A sum of squares for a multi-spin Ising model in a transverse field on an open chain of eight sites

Each site has a spin ½ with Pauli matrices X, Y, Z, and a string is a product of these. Enclose the lowest eigenvalue E₀ of
  (a) H = Z₁Z₂Z₃ + Z₆Z₇Z₈ − 3Z₅Z₆Z₇ + Z₃Z₄Z₅ − 3Z₂Z₃Z₄ + Z₄Z₅Z₆ − 3X₁ − 2X₂ − X₃ − 3X₄ − 3X₅ − X₆ − 2X₇ − 3X₈
  (b) H = −2Z₁Z₂Z₃ − 2Z₆Z₇Z₈ − 3Z₅Z₆Z₇ − 2Z₃Z₄Z₅ − 3Z₂Z₃Z₄ − 2Z₄Z₅Z₆ − 3X₁ − X₂ − X₃ − 5X₄ − 5X₅ − X₆ − X₇ − 3X₈

Bounds are rounded outwards (lower ones down, upper ones up). Unless stated otherwise, percentages come from the rounded numbers as printed.

(a) Giving each term its own lowest eigenvalue, E₀ ≥ −28. The aim is to write the energy as a constant plus squares A†A, whose means cannot be negative. H is unchanged by the site permutation (1 8)(2 7)(3 6)(4 5). Average the ground state over the group that this generates, and write ≃ between operators that then have equal means. Then H ≃ 2Z₁Z₂Z₃ − 6Z₂Z₃Z₄ + 2Z₃Z₄Z₅ − 6X₁ − 4X₂ − 2X₃ − 6X₄. In A†A, two strings with real coefficients leave a cross term only if they commute, and a relative factor i reverses that. Take
  A₁ = 4 + Z₃Z₄Z₅ − 2Z₂Z₃Z₄ − 3X₄
    A₁² = 30 + 8Z₃Z₄Z₅ − 16Z₂Z₃Z₄ − 24X₄ − 4Z₂Z₅
  A₂ = 3 − 4Z₅Z₆Z₇ − 2X₇ + 3iZ₅Y₆Z₇
    A₂†A₂ = 38 − 24Z₅Z₆Z₇ − 12X₇ − 24X₆ − 12Z₅Y₆Y₇ ≃ 38 − 24Z₂Z₃Z₄ − 12X₂ − 24X₃ − 12Y₂Y₃Z₄
  A₃ = 3 + Z₁Z₂Z₃ − 3X₁
    A₃² = 19 + 6Z₁Z₂Z₃ − 18X₁
  A₄ = Z₃Z₄Z₅ + 3Z₂Z₃Z₄ − X₃ − 3iY₂Z₃Z₄
    A₄†A₄ = 20 + 6Z₂Z₅ − 18X₂ + 6Y₂Y₃Z₄
Let W = 3A₁² + A₂†A₂ + 4A₃² + 2A₄†A₄, and compare it with the energy term by term:
operator | coefficient in W | in 12H
Z₁Z₂Z₃ | 4·6 = 24 | 24
Z₂Z₃Z₄ | 3·(−16) − 24 = −72 | −72
Z₃Z₄Z₅ | 3·8 = 24 | 24
X₁ | 4·(−18) = −72 | −72
X₂ | −12 + 2·(−18) = −48 | −48
X₃ | −24 | −24
X₄ | 3·(−24) = −72 | −72
Z₂Z₅ | 3·(−4) + 2·6 = 0 | 0
Y₂Y₃Z₄ | −12 + 2·6 = 0 | 0
1 | 3·30 + 38 + 4·19 + 2·20 = 244 | 0
So 12H ≃ W − 244. As ⟨W⟩ ≥ 0, E₀ ≥ −61/3 ≥ −20.3334.

For an upper bound, start from the state with X₁ = X₂ = X₃ = X₄ = X₅ = X₆ = X₇ = X₈ = 1. With c = cos θ and s = sin θ, U = exp(iθG/2) has U†PU = cP + i·sPG if P anticommutes with G. Apply U in turn for
  G = Z₅Y₆Z₇, c₁ = 15/17, s₁ = 8/17
  G = Z₂Y₃Z₄, c₂ = 15/17, s₂ = 8/17
Only products of the fixed strings have nonzero means in the starting state, so ⟨Z₁Z₂Z₃⟩ = ⟨Z₆Z₇Z₈⟩ = ⟨Z₃Z₄Z₅⟩ = ⟨Z₄Z₅Z₆⟩ = 0, ⟨Z₅Z₆Z₇⟩ = s₁ = 8/17, ⟨Z₂Z₃Z₄⟩ = s₂ = 8/17, ⟨X₁⟩ = ⟨X₈⟩ = 1, ⟨X₂⟩ = ⟨X₃⟩ = ⟨X₄⟩ = c₂ = 15/17, ⟨X₅⟩ = ⟨X₆⟩ = ⟨X₇⟩ = c₁ = 15/17. This gives ⟨H⟩ = −3·(8/17) − 3·(8/17) − 3 − 2·(15/17) − 15/17 − 3·(15/17) − 3·(15/17) − 15/17 − 2·(15/17) − 3 = −330/17 ≤ −19.4117.

Hence −20.3334 ≤ E₀ ≤ −19.4117, a gap of 4.7% of the trial energy's depth below the spectrum's mean (at 0). Numerically (uncertified) E₀ ≈ −19.7948, so the lower bound has 58% of the slack. Of the unrounded lower bound's slack in the ground state, in shares rounded to add up, the squares in turn hold 44%, 18%, 13%, 25%.

(b) Term by term, E₀ ≥ −34. Average as before. Then H ≃ −4Z₁Z₂Z₃ − 6Z₂Z₃Z₄ − 4Z₃Z₄Z₅ − 6X₁ − 2X₂ − 2X₃ − 10X₄. Take
  A₁ = 8 − 3Z₂Z₃Z₄ − 3X₂ − 3X₃ − 3iY₁Z₂Z₃ − 3Z₂Z₃Z₅Z₆
    A₁†A₁ = 109 − 48Z₂Z₃Z₄ − 48X₂ − 48X₃ − 48Z₂Z₃Z₅Z₆ + 18Z₄Z₅Z₆ + 18X₂X₃ + 18Y₁Y₂Z₃ + 18Y₁Z₂Y₃ ≃ 109 − 48Z₂Z₃Z₄ − 48X₂ − 48X₃ − 48Z₂Z₃Z₅Z₆ + 18Z₃Z₄Z₅ + 18X₂X₃ + 18Y₁Y₂Z₃ + 18Y₁Z₂Y₃
  A₂ = 10 − 6Z₆Z₇Z₈ − 9X₈ + iY₆Z₇Z₈ + iZ₆Y₇Z₈
    A₂†A₂ = 219 − 120Z₆Z₇Z₈ − 180X₈ − 12X₆ − 12X₇ − 18Y₆Z₇Y₈ − 18Z₆Y₇Y₈ + 2X₆X₇ ≃ 219 − 120Z₁Z₂Z₃ − 180X₁ − 12X₃ − 12X₂ − 18Y₁Z₂Y₃ − 18Y₁Y₂Z₃ + 2X₂X₃
  A₃ = 8Z₅ − 7iY₅ − 3Z₃Z₄ − 3Z₆Z₇
    A₃†A₃ = 131 − 112X₅ − 48Z₃Z₄Z₅ − 48Z₅Z₆Z₇ + 18Z₃Z₄Z₆Z₇ ≃ 131 − 112X₄ − 48Z₃Z₄Z₅ − 48Z₂Z₃Z₄ + 18Z₂Z₃Z₅Z₆
Let W = 3A₁†A₁ + 3A₂†A₂ + 8A₃†A₃:
operator | in W | in 90H
Z₁Z₂Z₃ | 3·(−120) = −360 | −360
Z₂Z₃Z₄ | 3·(−48) + 8·(−48) = −528 | −540
Z₃Z₄Z₅ | 3·18 + 8·(−48) = −330 | −360
X₁ | 3·(−180) = −540 | −540
X₂ | 3·(−48) + 3·(−12) = −180 | −180
X₃ | 3·(−48) + 3·(−12) = −180 | −180
X₄ | 8·(−112) = −896 | −900
Z₂Z₃Z₅Z₆ | 3·(−48) + 8·18 = 0 | 0
X₂X₃ | 3·18 + 3·2 = 60 | 0
Y₁Y₂Z₃ | 3·18 + 3·(−18) = 0 | 0
Y₁Z₂Y₃ | 3·18 + 3·(−18) = 0 | 0
1 | 3·109 + 3·219 + 8·131 = 2032 | 0
So 90H ≃ W − 2032 − 12Z₂Z₃Z₄ − 30Z₃Z₄Z₅ − 4X₄ − 60X₂X₃. As ⟨W⟩ ≥ 0 and no string's mean exceeds 1 in size, E₀ ≥ (−2032 − 12 − 30 − 4 − 60)/90 = −1069/45 ≥ −23.7556.

For an upper bound, start from the state with X₁ = X₂ = X₃ = X₄ = X₅ = X₆ = X₇ = X₈ = 1. Apply U in turn for
  G = Y₂Z₃Z₄, c₁ = 12/13, s₁ = 5/13
  G = Z₅Y₆Z₇, c₂ = 12/13, s₂ = 5/13
  G = Y₁Z₂Z₃, c₃ = 12/13, s₃ = 5/13
  G = Z₆Z₇Y₈, c₄ = 12/13, s₄ = 5/13
Then ⟨Z₁Z₂Z₃⟩ = s₃ = 5/13, ⟨Z₆Z₇Z₈⟩ = s₄ = 5/13, ⟨Z₅Z₆Z₇⟩ = s₂ = 5/13, ⟨Z₃Z₄Z₅⟩ = ⟨Z₄Z₅Z₆⟩ = 0, ⟨Z₂Z₃Z₄⟩ = s₁ = 5/13, ⟨X₁⟩ = c₃ = 12/13, ⟨X₂⟩ = ⟨X₃⟩ = c₁c₃ = 144/169, ⟨X₄⟩ = c₁ = 12/13, ⟨X₅⟩ = c₂ = 12/13, ⟨X₆⟩ = ⟨X₇⟩ = c₂c₄ = 144/169, ⟨X₈⟩ = c₄ = 12/13. This gives ⟨H⟩ = −2·(5/13) − 2·(5/13) − 3·(5/13) − 3·(5/13) − 3·(12/13) − 144/169 − 144/169 − 5·(12/13) − 5·(12/13) − 144/169 − 144/169 − 3·(12/13) = −3722/169 ≤ −22.0236.

Hence −23.7556 ≤ E₀ ≤ −22.0236, a gap of 7.9% of the trial energy's depth below the spectrum's mean (at 0). Numerically E₀ ≈ −22.5980, so the lower bound has 67% of the slack. The squares hold 31%, 2%, 34%, and the leftover terms 33%.